Bounds on the addition energy of an 11-site piece of the triangular lattice in the Hubbard model

The sites, with one orbital each, lie on a triangular grid:

 1   2   3   4
   5       6   7
     8   9
      10  11

The 16 nearest-neighbour bonds are 1–2–3–4, 6–7, 8–9–10–11, 1–5, 2–5, 3–6, 4–6, 4–7, 5–8, 6–9, 8–10 and 9–11. The Hamiltonian is H = −t Σ hᵢⱼ + U Σ nᵢ↑nᵢ↓, where hᵢⱼ = Σσ (c†ᵢσ cⱼσ + h.c.) hops along a bond. Here t = 1 and U = 12, so energies are in units of t.

E(N) is the lowest energy of this finite lattice model with N electrons and any spin. We bound Δ = E(14) + E(12) − 2E(13).

Bounds are rounded outwards (lower ones down, upper ones up). Differences and percentages come from the printed numbers.

The one-electron levels are −3.0684, −2.3717, −2.1027, −0.3728, 0, 0.4504, 1 (twice), 1.5365, 1.7207 and 2.2080, so 13 free electrons leave an open shell, with one in the two orbitals at 1.

energy | N = 12 | N = 13 | N = 14 | second difference
free electrons | −14.9304 | −13.9304 | −12.9304 | 0.0000
least interaction energy | 12 | 24 | 36 | 0
best determinant found (upper bounds) | 7.931 | 18.054 | 28.420 | 0.243
Lanczos vector (upper bounds) | 6.988 | 17.199 | 27.847 | 0.437

The Lanczos vectors have spins 0, 1/2 and 0. To prove Δ > 0, lower bounds on E(12) and E(14) must add up to more than 2×(17.199) = 34.398. For each N we minimize ⟨H⟩ over moments for which ⟨A†B⟩ is a positive semidefinite matrix and ⟨A†(Σnᵢ − N)⟩ = 0, averaging over the symmetry (2↔5, 3↔8, 4↔10, 6↔9, 7↔11), and verify the dual solution in interval arithmetic. For N = 13 every multiplet has a member with total Sᶻ = ½, so that is fixed too. Rung 0 draws A and B from 1, cᵢσ, nᵢ, nᵢ↑nᵢ↓, cᵢ↑cᵢ↓ and the spins Sᵢ, and each later rung adds a family, all together with adjoints, spin-rotated images and i ↔ j.

rung | added | most moments | seconds | E(12) ≥ | E(13) ≥ | E(14) ≥ | Δ ≥ | Δ ≤
0 | – | 393 | 0.4 | −2.883 | 10.069 | 23.069 | −14.212 | 14.697
1 | nᵢ↓cᵢ↑ on the 11 sites | 563 | 0.5 | 4.171 | 14.154 | 25.558 | −4.669 | 6.527
2 | Sᶻᵢcⱼ↑ + S⁻ᵢcⱼ↓ on the 16 bonds | 1620 | 3.4 | 5.878 | 16.154 | 27.125 | −1.395 | 2.527
3 | Sᶻᵢcₖ↑ + S⁻ᵢcₖ↓ on the 16 pairs i, k two bonds apart | 3603 | 22 | 5.993 | 16.250 | 27.200 | −1.205 | 2.335
4 | Sᵢ×Sⱼ on the 16 bonds | 3773 | 25 | 5.994 | 16.250 | 27.200 | −1.204 | 2.335

No rung decides the sign of Δ, which the trial states put at 0.437. The last brackets on the three energies are 0.994, 0.949 and 0.647 wide, which makes that on Δ 3.539 wide, or 810% of the trial states' |Δ|.

Rung 2 gives these bounds when it is told less about the sector.

rung 2 with | E(12) ≥ | E(13) ≥ | E(14) ≥ | Δ ≥ | Δ ≤
no condition on Sᶻ | 5.878 | 16.142 | 27.125 | −1.395 | 2.551
only ⟨Σnᵢ⟩ = N | 5.878 | 16.142 | 27.124 | −1.396 | 2.551

These are some of the last rung's uncertified moments, with the symmetry-averaged trial states' in brackets.

moment | N = 12 | N = 13 | N = 14
⟨n₁⟩ | 1.063 (1.083) | 1.147 (1.119) | 1.244 (1.290)
⟨n₂⟩ | 1.091 (1.111) | 1.199 (1.177) | 1.304 (1.295)
⟨n₃⟩ | 1.105 (1.119) | 1.199 (1.220) | 1.283 (1.222)
⟨n₄⟩ | 1.091 (1.078) | 1.182 (1.195) | 1.276 (1.301)
⟨n₆⟩ | 1.122 (1.107) | 1.215 (1.220) | 1.285 (1.297)
⟨n₇⟩ | 1.060 (1.043) | 1.131 (1.128) | 1.231 (1.241)
Σ⟨nᵢ↑nᵢ↓⟩ | 1.171 (1.181) | 2.106 (2.127) | 3.062 (3.066)

Around other electron numbers, rung 2 gives:

N | E(N) ≥ | E(N) ≤ | Δ ≥ | trial Δ | Δ ≤
9 | −8.398 | −7.530 | – | – | –
10 | −6.348 | −5.455 | −0.776 | 0.554 | 2.340
11 | −3.288 | −2.826 | 5.182 | 7.185 | 8.109
12 | 5.878 | 6.988 | −1.110 | 0.397 | 2.617
13 | 16.154 | 17.199 | −1.395 | 0.437 | 2.527
14 | 27.125 | 27.847 | −0.704 | 1.153 | 2.597
15 | 38.836 | 39.648 | −1.053 | 0.326 | 1.950
16 | 51.118 | 51.775 | −0.789 | 0.376 | 1.690
17 | 63.925 | 64.278 | – | – | –